The best order of 8 unequal parallel dipoles in a linear harmonic trap

8 classical particles move on the x axis: 5 of kind A (moment q = 1, trap energy 0.5x² − 0.2x) and 3 of kind B (moment q = 3, trap energy 1.5x² + 0.3x). A pair at distance r adds qq′/r³. Find the order in the ground state, and enclose its energy E₀.

Bounds, including the cost of other orders, are rounded outwards (lower ones down, upper ones up), and the closest rival's energy down and its slack up. Percentages come from the printed bounds.

In a fixed order each pair energy is convex in x′ − x, so it lies above its tangent at trial positions, a constant force 3qq′/r⁴. The particles then decouple. With G the net force on one from the others and the linear term, minimizing kx²/2 − Gx, where k = q, gives E ≥ E_trial − Σ (kx − G)²/(2k) for that whole order. Take AABBBAAA at −3.65, −2.67, −1.56, −0.27, 1, 2.06, 2.93, 3.91. For each later particle, a row gives the distance, the pair energy and the force on that particle.
A₁ | 0.98, 1.0625, 3.252 | 2.09, 0.3286, 0.472 | 3.38, 0.0777, 0.069 | 4.65, 0.0298, 0.019 | 5.71, 0.0054, 0.003 | 6.58, 0.0035, 0.002 | 7.56, 0.0023, 0.001
A₂ | 1.11, 2.1936, 5.929 | 2.4, 0.217, 0.271 | 3.67, 0.0607, 0.05 | 4.73, 0.0094, 0.006 | 5.6, 0.0057, 0.003 | 6.58, 0.0035, 0.002
B₃ | 1.29, 4.1925, 9.75 | 2.56, 0.5364, 0.629 | 3.62, 0.0632, 0.052 | 4.49, 0.0331, 0.022 | 5.47, 0.0183, 0.01
B₄ | 1.27, 4.3937, 10.379 | 2.33, 0.2372, 0.305 | 3.2, 0.0916, 0.086 | 4.18, 0.0411, 0.029
B₅ | 1.06, 2.5189, 7.129 | 1.93, 0.4173, 0.649 | 2.91, 0.1217, 0.126
A₆ | 0.87, 1.5186, 5.237 | 1.85, 0.1579, 0.256
A₇ | 0.98, 1.0625, 3.252
particle | G | kx | slack
A₁ | −3.618 | −3.65 | 0.00051
A₂ | −2.809 | −2.67 | 0.0097
B₃ | −4.362 | −4.68 | 0.017
B₄ | −1.009 | −0.81 | 0.0066
B₅ | 2.873 | 3 | 0.0027
A₆ | 2.202 | 2.06 | 0.010
A₇ | 2.947 | 2.93 | 0.00014
A₈ | 3.876 | 3.91 | 0.00058
The rows' pair energies sum to 1.5098 + 2.4899 + 4.8435 + 4.7636 + 3.0579 + 1.6765 + 1.0625, and the trap adds 28.7788. The minimum for AABBBAAA is therefore in [48.135, 48.183].

trial for AABBBAAA | lower | upper | gap/E₀
equal spacing 1.1 from −3.65, matched to the equilibrium | 7 | 51 | 91%
equilibrium rounded to 0.1 | 38.9 | 48.4 | 20%
equilibrium rounded to 0.01 | 48.135 | 48.183 | 0.10%
equilibrium rounded to 0.001 | 48.18064 | 48.18135 | 0.0015%

The closest rival, ABBBAAAA, taken at −3.411, −2.132, −0.807, 0.457, 1.471, 2.275, 3.124, 4.088, has the unbalanced forces 0.001, 0.003, 0.012, −0.019, −0.01, 0.003, 0.007, 0.002, so it can't go below its energy less its slack, 48.377 − 0.001 = 48.376. Certifying all 56 orders at their equilibria, in interval arithmetic, took 0.1 s. The table has the lowest 14 and the highest two.
rank | order | spacings | E, at least
1 | AABBBAAA | 0.98, 1.11, 1.28, 1.27, 1.06, 0.87, 0.98 | 48.18131
2 | ABBBAAAA | 1.28, 1.32, 1.26, 1.01, 0.80, 0.85, 0.96 | 48.377
3 | ABBABAAA | 1.28, 1.32, 0.99, 0.98, 1.05, 0.86, 0.97 | 49.131
4 | ABABBAAA | 1.27, 1.03, 1.00, 1.26, 1.06, 0.87, 0.98 | 49.154
5 | AABBABAA | 0.98, 1.11, 1.27, 0.99, 1.00, 1.14, 0.99 | 49.52
6 | AAABBBAA | 0.96, 0.85, 1.03, 1.26, 1.29, 1.15, 1.00 | 49.65
7 | AABABBAA | 0.97, 1.10, 1.00, 0.98, 1.28, 1.14, 1.00 | 49.98
8 | BABBAAAA | 1.08, 1.02, 1.25, 1.01, 0.80, 0.85, 0.96 | 50.12
9 | BBBAAAAA | 1.39, 1.27, 0.98, 0.77, 0.79, 0.84, 0.95 | 50.31
10 | BBABAAAA | 1.38, 0.99, 0.97, 1.00, 0.80, 0.84, 0.96 | 50.54
11 | ABABABAA | 1.26, 1.02, 0.99, 0.98, 0.99, 1.13, 0.99 | 50.54
12 | BABABAAA | 1.08, 1.02, 0.98, 0.98, 1.05, 0.86, 0.97 | 50.92
13 | ABBAABAA | 1.27, 1.31, 0.97, 0.75, 0.97, 1.13, 0.99 | 50.93
14 | BAABBAAA | 1.06, 0.78, 0.98, 1.25, 1.06, 0.86, 0.97 | 51.33
55 | BAAAABAB | 1.03, 0.75, 0.72, 0.72, 0.93, 1.00, 1.04 | 60.44
56 | BAAAAABB | 1.03, 0.75, 0.72, 0.71, 0.71, 0.93, 1.33 | 62.48
The first equilibrium's energy is at most 48.18132. So 48.18131 ≤ E₀ ≤ 48.18132, and the ground state is AABBBAAA. Any other order costs at least 0.19 more, about 0.39% of E₀.